A lower bound from overlapping impurity models for a 12-site piece of the triangular lattice in the Hubbard model

The sites, with one orbital each, lie on a triangular grid:

         1       2
   3   4   5   6   7
 8       9      10
  11  12

The 16 nearest-neighbour bonds are 3–4–5–6–7, 11–12, 1–4, 1–5, 2–6, 2–7, 3–8, 4–9, 5–9, 6–10, 7–10, 8–11 and 9–12. The Hamiltonian is H = −t Σ hᵢⱼ + Σ εᵢnᵢ + U Σ nᵢ↑nᵢ↓, where hᵢⱼ = Σσ (c†ᵢσ cⱼσ + h.c.) hops along a bond. Here t = −1 and U = 3, so energies are in units of |t|. The site energy εᵢ is −3 on site 4, and 0 elsewhere.

We bound E₀, the lowest energy of this finite lattice model with 14 electrons, by writing H as small impurity models plus free electrons.

Bounds are rounded outwards (lower ones down, upper ones up). Gaps and their percentages come from the printed numbers.

The one-electron levels are −3.885, −2.079, −1.605, −1.412, −1, −0.499, 0, 0.051, 0.945, 1.514, 2.148 and 2.822, so 14 free electrons close a shell below a gap of 0.051. The best determinant found, which breaks spin symmetry with |n↑ − n↓| up to 0.70, gives −9.364 and a Lanczos vector of spin 0 over 627,264 determinants gives E₀ ≤ −10.288. The difference, 0.924, serves as the correlation energy.

Let P be the spin-summed density matrix of free electrons at a temperature τ. For τ = 0.5, the best of seven tried for single sites, the chemical potential is 0.16 and the occupations, each rounded from its full value, are over 1.99, 1.98, 1.94, 1.92, 1.82, 1.57, 1.15, 1.10, 0.34, 0.12, 0.04 and 0.01. In P, site i is tied to just one other orbital, its bath fᵢ ∝ Σ Pᵢⱼcⱼ over j ≠ i. Since 3n↑n↓ = 1.5(n − 1)² + 1.5(n − 1), we take from H, for each site, the two-orbital piece 1.5(nᵢ − 1)² − vΣσ(c†ᵢσfᵢσ + h.c.) + a(nᵢ − 1) + b(Σσ f†ᵢσfᵢσ − 1), with fᵢ normalized. What remains has no interaction, and the lowest energies of all the parts add up to a lower bound, although the fᵢ overlap. A piece's lowest energy is taken over all electron numbers. Below, fᵢ is row i of 100P, rounded and without its smallest entries, for the first of the equivalent sites; v, a and b are tuned; and the slack is the piece's mean in the symmetry-averaged trial state less its bound.

sites | fᵢ ∝ | v | a | b | energy ≥ | slack
1 | −56c₅ − 31c₄ + 13c₁₂ + 7c₇ + 6c₂ − 6c₃ + 6c₁₀ − 4c₉ − 3c₆ + 3c₁₁ | 0.35 | −0.45 | 0.22 | −0.3131 | 0.117
2, 10 | −48c₇ − 43c₆ + 6c₁ + 5c₉ + 3c₄ | 0.32 | −0.53 | 0.24 | −0.2843 | 0.144
3 | −63c₈ − 26c₄ + 14c₁₂ − 6c₁ − 4c₅ + 3c₆ − 3c₉ | 0.42 | −0.26 | −0.26 | −0.3761 | 0.094
4 | −37c₅ − 31c₁ − 28c₉ − 26c₃ − 8c₈ + 6c₁₁ + 4c₇ + 3c₂ − 3c₆ + 3c₁₀ | 0.4 | −2.03 | −0.18 | −0.7955 | 0.028
5 | −56c₁ − 47c₉ − 37c₄ − 34c₆ + 8c₁₁ + 5c₇ + 5c₈ − 4c₃ | 0.67 | −0.34 | 0.42 | −0.8524 | 0.112
6 | −49c₇ − 43c₂ − 43c₁₀ − 34c₅ + 5c₁₂ − 3c₁ + 3c₃ − 3c₄ | 0.63 | −0.55 | 0.57 | −0.8653 | 0.127
7 | −49c₆ − 48c₂ − 48c₁₀ + 7c₁ + 5c₅ + 5c₉ + 4c₄ | 0.61 | −0.72 | 0.44 | −0.8421 | 0.102
8 | −63c₃ − 54c₁₁ + 12c₉ − 8c₄ + 5c₅ | 0.58 | −0.26 | −0.1 | −0.6341 | 0.066
9 | −55c₁₂ − 47c₅ − 28c₄ + 12c₈ + 5c₂ + 5c₇ + 5c₁₀ − 4c₁ − 3c₃ | 0.53 | −0.44 | 0.01 | −0.5698 | 0.174
11 | −57c₁₂ − 54c₈ + 8c₅ + 6c₄ + 3c₁ | 0.56 | −0.5 | −0.23 | −0.6057 | 0.141
12 | −57c₁₁ − 55c₉ + 14c₃ + 13c₁ + 5c₆ | 0.5 | −0.48 | −0.1 | −0.5147 | 0.089

The 12 pieces add up to at least −6.9374. H's one-body matrix less theirs has eigenvalues e = −1.667, −0.840, −0.238, 0.219, 0.362, 0.526, 0.529, 0.530 (twice), 0.595, 0.818 and 1.457, and the remainder is Σ e(n − 1) over those orbitals. With 14 electrons Σ e(n − 1) is at least −5.040, so E₀ ≥ −5.04 − 6.9374 = −11.9774. The 12 pieces' slacks add up to 1.338, which is 79% of the 1.6894 between this and the upper bound.

With P unrounded, τ sets how far the baths reach. A piece can also be a bond with its baths (orthogonalized to it and each other), any one-body terms and tuned shares of U. Each bound is found and verified in about 0.3 s for sites and 1.7 s for bonds, and gaps are shares of the correlation energy.

τ | neighbours' share of Σ Pᵢⱼ², i ≠ j | E₀ ≥ from 12 sites | gap | E₀ ≥ from 16 bonds | gap
0.1 | 93% | −12.013 | 187% | −11.033 | 81%
0.2 | 94% | −12.011 | 186% | −11.041 | 81%
0.3 | 95% | −11.995 | 185% | −11.027 | 80%
0.5 | 97% | −11.977 | 183% | −10.965 | 73%
0.7 | 98% | −11.992 | 184% | −10.918 | 68%
1 | 99% | −12.039 | 190% | −10.907 | 67%
2 | 99.8% | −12.149 | 201% | −10.989 | 76%

Without baths, the bounds and gaps are −14.902 (499%) for sites, −13.485 (346%) for bonds, −12.052 (191%) for triples and −11.260 (105%) for connected sets of four. At best, −10.907 ≤ E₀ ≤ −10.288. At other U, the best of those temperatures give:

U | best determinant | E₀ ≤ | τ | E₀ ≥ from sites | gap | τ | E₀ ≥ from bonds | gap
0.5 | −18.8942 | −18.9304 | 0.1 | −19.2421 | 861% | 0.1 | −19.0158 | 236%
1 | −16.896 | −17.039 | 0.1 | −17.626 | 410% | 0.1 | −17.233 | 136%
2 | −12.987 | −13.508 | 0.1 | −14.645 | 218% | 0.7 | −13.956 | 86%
4 | −6.130 | −7.330 | 1 | −9.410 | 173% | 1 | −8.086 | 63%
8 | 4.484 | 2.880 | 2 | −0.126 | 187% | 2 | 1.670 | 75%